A sum of squares for two coupled anharmonic coordinates

(a) A particle in two dimensions has H = −∇² + V with V = x⁴/4 + y⁴/2 − 2xy (ħ²/2m = 1). E₀ is its lowest energy. Enclose E₀ between a sum of squares and a Gaussian.
(b) As in (a), with V = x⁴/2 + y⁴/2 − 2xy.
(c) As in (a), with V = 2x⁴ + y⁴/2 − 2xy.

Bounds are rounded outwards (lower ones down, upper ones up). Gaps and percentages come from the rounded numbers as printed.

(a) For any real vector field W, H = ΣAᵢ†Aᵢ + U with Aᵢ = ∂ᵢ + Wᵢ and U = V + div W − |W|². So E₀ ≥ min U.

W = (x/2, y/2) has div W = 1 and |W|² = x²/4 + y²/4, so
  U = x⁴/4 + y⁴/2 − x²/4 − 2xy − y²/4 + 1
    = (1/4)(x² − 5/2)² + (1/2)(y² − 5/4)² + (x − y)² − 43/32
and E₀ ≥ −43/32 > −1.35.

W = (2x/3 − 2y/3, 5y/6 − 2x/3) has div W = 3/2 and |W|² = 8x²/9 − 2xy + 41y²/36, so
  U = x⁴/4 + y⁴/2 − 8x²/9 − 41y²/36 + 3/2
    = (1/4)(x² − 16/9)² + (1/2)(y² − 41/36)² + 53/864
and E₀ ≥ 53/864 > 0.06.

Upper bound. Let ψ² be Gaussian with covariance C = [[α, κ], [κ, β]] and mean 0, so that its kinetic energy is tr C⁻¹/4. Here ⟨V⟩ = 3α²/4 + 3β²/2 − 2κ. With α = 2/3, β = 2/3 and κ = 1/3, E₀ ≤ (1/2 + 1/2) + (1/3 + 2/3 − 2/3) = 4/3 < 1.34.

So 0.06 ≤ E₀ ≤ 1.34, a gap of 49% of the zero-point energy (2.59). Numerically (uncertified) E₀ ≈ 1.177. On the same scale the lower bounds −1.35 and 0.06 miss it by 98% and 43%, and the upper by 6.3%.

(b) W = (x/2, y/2) has div W = 1 and |W|² = x²/4 + y²/4, so
  U = x⁴/2 + y⁴/2 − x²/4 − 2xy − y²/4 + 1
    = (1/2)(x² − 5/4)² + (1/2)(y² − 5/4)² + (x − y)² − 9/16
and E₀ ≥ −9/16 > −0.57.

W = (4x/5 − 3y/5, 4y/5 − 3x/5) has div W = 8/5 and |W|² = x² − 48xy/25 + y², so
  U = x⁴/2 + y⁴/2 − x² − 2xy/25 − y² + 8/5
    = (1/2)(x² − y²/50 − 21/20)² + (2499/5000)(y² − 15/14)² + (1/50)(xy + 1/2)² + (1/20)(x − y)² + 47/100
and E₀ ≥ 47/100 = 0.47.

Upper bound. Here ⟨V⟩ = 3α²/2 + 3β²/2 − 2κ. With α = 1/2, β = 1/2 and κ = 1/4, E₀ ≤ (2/3 + 2/3) + (3/8 + 3/8 − 1/2) = 19/12 < 1.59.

So 0.47 ≤ E₀ ≤ 1.59, a gap of 45% of the zero-point energy (2.47). Numerically (uncertified) E₀ ≈ 1.466. On the same scale the lower bounds −0.57 and 0.47 miss it by 82% and 40%, and the upper by 5.0%.

(c) W = (x/2, y/2) has div W = 1 and |W|² = x²/4 + y²/4, so
  U = 2x⁴ + y⁴/2 − x²/4 − 2xy − y²/4 + 1
    = 2(x² − y²/4 − 3/16)² + (3/8)(y² − 5/4)² + (xy − 1/2)² + (1/2)(x − y)² + 3/32
and E₀ ≥ 3/32 > 0.09.

W = (5x/4 − y/2, 3y/4 − x/2) has div W = 2 and |W|² = 29x²/16 − 2xy + 13y²/16, so
  U = 2x⁴ + y⁴/2 − 29x²/16 − 13y²/16 + 2
    = 2(x² − y²/24 − 29/64)² + (143/288)(y² − 93/104)² + x²y²/6 + 31/26
and E₀ ≥ 31/26 > 1.19.

Upper bound. Here ⟨V⟩ = 6α² + 3β²/2 − 2κ. With α = 1/4, β = 1/2 and κ = 1/16, E₀ ≤ (32/31 + 16/31) + (3/8 + 3/8 − 1/8) = 539/248 < 2.18.

So 1.19 ≤ E₀ ≤ 2.18, a gap of 38% of the zero-point energy (2.58). Numerically (uncertified) E₀ ≈ 2.080. On the same scale the lower bounds 0.09 and 1.19 miss it by 77% and 34%, and the upper by 3.9%.